Two electrons in an elliptic quantum dot

Two electrons in a trap with frequencies 1 and 1.2 have the relative Hamiltonian H = p² + ¼[x² + 1.44y²] + λ/r on ℝ², in oscillator units, with λ = 2. E₁ ≤ E₂ ≤ … are its triplet levels that are even in x and odd in y.

Bounds, including ρ, are rounded outwards (lower ones down, upper ones up). Gaps come from the printed numbers.

At λ = 0, the levels (i + ½) + 1.2(j + ½), with i even and j odd, begin with 2.3 at (0, 1), 4.3 at (2, 1), 4.7 at (0, 3), 6.3 at (4, 1) and 6.7 at (2, 3). The tangent 2/r ≥ 3/2.08 − r²/2.08³ takes 0.4445 off each squared trap frequency, leaving modes 0.7453 and 0.9977. So E₁ ≥ 3.311 from 1.4423 + 0.5 × 0.7453 + 1.5 × 0.9977 and E₂ ≥ 4.802 from 1.4423 + 2.5 × 0.7453 + 1.5 × 0.9977.

Trial functions are rᵏ sin lθ exp(−0.275r²), with θ the angle from the x axis and |l| ≤ k ≤ D. H sends rᵏ to (l² − k²)rᵏ⁻² + λrᵏ⁻¹ + (1.1k + 1.1)rᵏ + (0.0575 − 0.11 cos²θ)rᵏ⁺², and between l = 1, 3 and 5, cos²θ has diagonal 1/4, 1/2, 1/2 and couplings 1/4 and 1/4.

Levels rise with λ, and if Eₙ₊₁ ≥ ρ, a state with mean η < ρ and variance σ² proves Eₙ ≥ η − σ²/(ρ − η). So start from E₅ ≥ 6.7, and raise λ while the Ritz value of E₄ (D = 28) stays under that.
λ | Ritz values just below η | η − σ²/(ρ − η) | from here on
0.9 | 2.88, 4.69, 5.19 | 6.6339 − (7.2×10⁻²⁶)/(6.7 − 6.6339) | E₄ ≥ 6.633

At λ = 2, take ρ = 6.633. On the lowest three Ritz vectors, each negative eigenvalue μ of H − ρ against (H − ρ)² gives one of Lehmann's lower bounds ρ + 1/μ, from E₃ down. E₁'s gap is relative to its Coulomb shift 1.23.
D | functions | E₃ | E₂ | E₁ | σ² for E₁ | gap | time
4 | 6 | [5.732, 5.771] | [5.133, 5.172] | [3.52687, 3.52704] | 0.00048 | 0.014% | 7 ms
6 | 12 | [5.76318, 5.76351] | [5.1440, 5.1451] | [3.5269080, 3.5269094] | 4.0×10⁻⁶ | 0.00011% | 9 ms
8 | 20 | [5.7634525, 5.7634547] | [5.144703, 5.144716] | [3.526908632, 3.526908641] | 2.3×10⁻⁸ | 7.3×10⁻⁷% | 10 ms
For E₁ alone, ρ = 4.802 would have served too. E₁'s trial state has weights 0.9923, 0.0076 in l = 1, 3, and under 0.0001 in each other l.